Handy–Bessis bounds for a symmetric top in the potential −40 cos θ − 4 cos²θ, with M = 2 and K = 1

A symmetric top, whose axis is at an angle θ to a field, has H = J² + V with V = −40 cos θ − 4 cos²θ. Energies are in units of the rotational constant B, and leave out the constant (A − B)K². The angular momentum is M = 2 about the field and K = 1 about the axis, and J is not truncated. Bound the lowest level of this sector, E₀.

Bounds, including derived ones, are rounded outwards (lower ones down, upper ones up). Widths come from the printed numbers.

Let z = cos θ, with a prime for d/dz. The lowest state has no node, so μₜ = ∫zᵗ Gψ dz, with G = (1 − z)^(1/2) (1 + z)^(3/2), are the moments of a positive measure. For a test function Gh, (H − E)Gh = GR with
  R = (z² − 1)h″ + (6z − 2)h′ + (−4z² − 40z + 6 − E)h.
At E = E₀, ∫GRψ dz = 0. Taking h = zᵗ gives
  −4μₜ₊₂ − 40μₜ₊₁ + [(t + 2)(t + 3) − E]μₜ − 2tμₜ₋₁ − t(t − 1)μₜ₋₂ = 0
With μ₀ = 1, in terms of E and μ₁,
  μ₂ = 1.5 − 0.25E − 10μ₁
  μ₃ = −15.5 + 2.5E + 103μ₁ − 0.25Eμ₁
  μ₄ = (2592 − 426E + E² − 17296μ₁ + 80Eμ₁)/16
  μ₅ = (−27816 + 4628E − 20E² + 185536μ₁ − 1242Eμ₁ + E²μ₁)/16
  μ₆ = (1223200 − 205876E + 1268E² − E³ − 8159136μ₁ + 70368Eμ₁ − 120E²μ₁)/64

Their Hankel matrix must be positive, also when weighted by 1 − z². For instance,
  μ₂ − μ₁² = 1.5 − 0.25E − 10μ₁ − μ₁² ≥ 0
  μ₂μ₄ − μ₃² = (176 − 188E + 32E² − E³ − 3104μ₁ + 1360Eμ₁ − 40E²μ₁ + 12864μ₁² + 96Eμ₁² − 4E²μ₁²)/64 ≥ 0
Where that fails, some h has R > 0, which the integral above forbids at E₀. At E = −27.7,
  h = z² − z + 0.38
  h′ = 2z − 1
  h″ = 2
  R = −4z⁴ − 36z³ + 86.18z² − 58.9z + 12.806
R is positive for −1 < z < 1. As h > 0 too, the local energy E + R/h exceeds E, and E₀ > −27.7 (Barta).
At E = −22.93,
  h = z⁶ − z⁵ + 1.4z⁴ + 0.06z³ + 0.45z² + 0.115z + 0.043
  h′ = 6z⁵ − 5z⁴ + 5.6z³ + 0.18z² + 0.9z + 0.115
  h″ = 30z⁴ − 20z³ + 16.8z² + 0.36z + 0.9
  R = −4z⁸ − 36z⁷ + 129.33z⁶ − 147.17z⁵ + 66.702z⁴ − 6.4842z³ − 2.6135z² + 0.13695z + 0.11399
R is positive for −1 < z < 1, with minimum 0.0038 at z ≈ 0.740. Also h > 0, so E₀ > −22.93.
At E = −22,
  h = −z⁴ − z³ + z² − 0.8z + 0.14
  h′ = −4z³ − 3z² + 2z − 0.8
  h″ = −12z² − 6z + 2
  R = 4z⁶ + 44z⁵ − 28z⁴ − 80.8z³ + 91.44z² − 30.8z + 3.52
R is positive for −1 < z < 1, with minimum 0.023 at z ≈ 0.786. Here h changes sign at z ≈ 0.219. Kept only where h < 0, so that hR < 0, the test function is a trial state of energy below E, so E₀ < −22.
At E = −22.85,
  h = −z⁶ − 1.6z³ + 0.06z² − 0.38z − 0.0146
  h′ = −6z⁵ − 4.8z² + 0.12z − 0.38
  h″ = −30z⁴ − 9.6z + 0.12
  R = 4z⁸ + 40z⁷ − 94.85z⁶ + 18.4z⁵ + 93.76z⁴ − 85.44z³ + 27.4294z² − 3.299z + 0.21879
R is positive for −1 < z < 1, with minimum 0.0026 at z ≈ 0.605. Here h changes sign at z ≈ −0.0380, so E₀ < −22.85.
The table has the best bounds found as more moments are used, each with an exactly checked h. Diagonalization guides the search for E. The interval's width is relative to the first excitation energy in this sector, E₁ − E₀ ≈ 17.6.

moments up to | matrix size | E₀ | width | seconds
z² | 2 | [−38.1, 42.1] | 4.6 | 0.03
z⁴ | 3 | [−27.4, −13.9] | 0.77 | 0.04
z⁶ | 4 | [−23.5, −22.2] | 0.074 | 0.04
z⁸ | 5 | [−22.921, −22.866] | 0.0031 | 0.05
z¹⁰ | 6 | [−22.8980, −22.8964] | 9.1×10⁻⁵ | 0.05
z¹² | 7 | [−22.897331, −22.897301] | 1.7×10⁻⁶ | 0.07
z¹⁴ | 8 | [−22.8973184, −22.8973180] | 2.3×10⁻⁸ | 0.08

With moments up to z⁶: without the matrix weighted by 1 − z², only E₀ ≤ −10.6 is found.

Let E* be the lowest level for M = 3. With test functions (1 − z) (1 + z)² h,
  R = (z² − 1)h″ + (8z − 2)h′ + (−4z² − 40z + 12 − E)h
  −4μₜ₊₂ − 40μₜ₊₁ + [(t + 3)(t + 4) − E]μₜ − 2tμₜ₋₁ − t(t − 1)μₜ₋₂ = 0
  μ₂ = 3 − 0.25E − 10μ₁
  μ₃ = −30.5 + 2.5E + 105μ₁ − 0.25Eμ₁
  μ₄ = (5232 − 442E + E² − 18016μ₁ + 80Eμ₁)/16
At E = −12.3,
  h = z⁴ − z³ + 0.9z² − 0.2z + 0.08
  h′ = 4z³ − 3z² + 1.8z − 0.2
  h″ = 12z² − 6z + 1.8
  R = −4z⁶ − 36z⁵ + 104.7z⁴ − 97.5z³ + 39.75z² − 7.26z + 0.544
R is positive for −1 < z < 1, with minimum 0.012 at z ≈ 0.552. Also h > 0, so E* > −12.3.
At E = −10.5,
  h = −z⁴ − z³ − 0.5z
  h′ = −4z³ − 3z² − 0.5
  h″ = −12z² − 6z
  R = 4z⁶ + 44z⁵ − 26.5z⁴ − 42.5z³ + 38z² − 9.25z + 1
R is positive for −1 < z < 1, with minimum 0.040 at z ≈ 0.667. Here h changes sign at z = 0, so E* < −10.5.
Moments up to z¹⁴ put E* in [−11.3611391, −11.3611388], and E* − E₀ in [11.5361789, 11.5361796].